Inner projections for two electrons on a sphere

Two electrons on the surface of a sphere in ℝ³ have H = −½(∇₁² + ∇₂²) + V, with V = 1/r along the chord r, for unit radius. For a radius of 1 bohr the energy is E hartree. E is the lowest level of symmetry ³Pᵉ, whose states are functions of r times x₁y₂ − x₂y₁.

Bounds are rounded outwards (lower ones down, upper ones up). Gaps come from the printed numbers.

Write the state as f(r) times the free state with orbital momenta 1 and 1. On f, H = 2 + K + V, and means ⟨…⟩ have the weight r³(4 − r²) on [0, 2]. Here Krᵏ = ¼k(k + 6) rᵏ − k(k + 2) rᵏ⁻², so Kr = −3/r + (7/4)r and Kr² = −8 + 4r². Its levels are 0, 4, 10, … ⟨Krᵏ⟩ = 0 and ⟨r⟩ = 48/35 give ⟨r⁻¹⟩ = 4/5, ⟨r²⟩ = 2, ⟨r³⟩ = 64/21, ⟨r⁴⟩ = 24/5 and ⟨r⁵⟩ = 256/33.

Schwarz's inequality gives V ≥ |g⟩⟨g|/⟨g²/V⟩ for any g. Choosing g = (K − ε)f makes this weaker repulsion solvable: it lifts as many of K's levels above ε as the quadratic form G = ⟨fg⟩ + ⟨g²/V⟩ has negative directions. Try f = 1 + (1/3)r, with Kf = −1/r + (7/12)r and 1/V = r:
⟨f²⟩ = ⟨1 + (2/3)r + (1/9)r²⟩ = 1 + 32/35 + 2/9 = 673/315
⟨f Kf⟩ = ⟨−1/r − 1/3 + (7/12)r + (7/36)r²⟩ = −4/5 − 1/3 + 4/5 + 7/18 = 1/18
⟨rf²⟩ = ⟨r + (2/3)r² + (1/9)r³⟩ = 48/35 + 4/3 + 64/189 = 2876/945
⟨rf Kf⟩ = ⟨−1 − (1/3)r + (7/12)r² + (7/36)r³⟩ = −1 − 16/35 + 7/6 + 16/27 = 571/1890
⟨r(Kf)²⟩ = ⟨1/r − (7/6)r + (49/144)r³⟩ = 4/5 − 8/5 + 28/27 = 32/135.
So G ≈ 0.29259 − 2.7407ε + 3.0434ε², negative from 0.124 to 0.777. Hence E − 2 ≥ 0.776. This f has the exact cusp, so (K + V)f = 1/3 + (7/12)r, with mean 0.78380 and variance 0.00582. Temple's bound with the free level 4 is 0.781.

At ε = 0.782, one level must be lifted:
f = 1 + 0.3r − 0.024r²
g = −0.9/r − 0.59 + 0.2904r − 0.077232r²
⟨fg⟩ ≈ ⟨−0.9/r − 0.86 + 0.135r + 0.024048r² − 0.0301392r³ + 0.00185357r⁴⟩ ≈ −1.42972
⟨g²/V⟩ ≈ ⟨0.81/r + 1.062 − 0.17462r − 0.203654r² + 0.175466r³ − 0.0448563r⁴ + 0.00596478r⁵⟩ ≈ 1.42893.
G ≈ −0.00079 < 0, so E − 2 ≥ 0.782. Bazley's projection on 1, 2, 4, 8 and 16 of K's eigenfunctions gives 0.729, 0.769, 0.7797, 0.78199 and 0.782378.

Building f from the first n of 1, r, r², …, with Rayleigh–Ritz in the same, encloses E − 2. Gaps are relative to V's shift of this level, about 0.782.
n | lower | upper | gap | time
2 | 0.78179 | 0.78253 | 0.095% | 7 ms
3 | 0.782429 | 0.782448 | 0.0024% | 9 ms
4 | 0.78244551 | 0.78244606 | 7.0×10⁻⁵% | 10 ms
6 | 0.78244603162 | 0.78244603227 | 8.3×10⁻⁸% | 20 ms
So 2.78244603162 ≤ E ≤ 2.78244603227.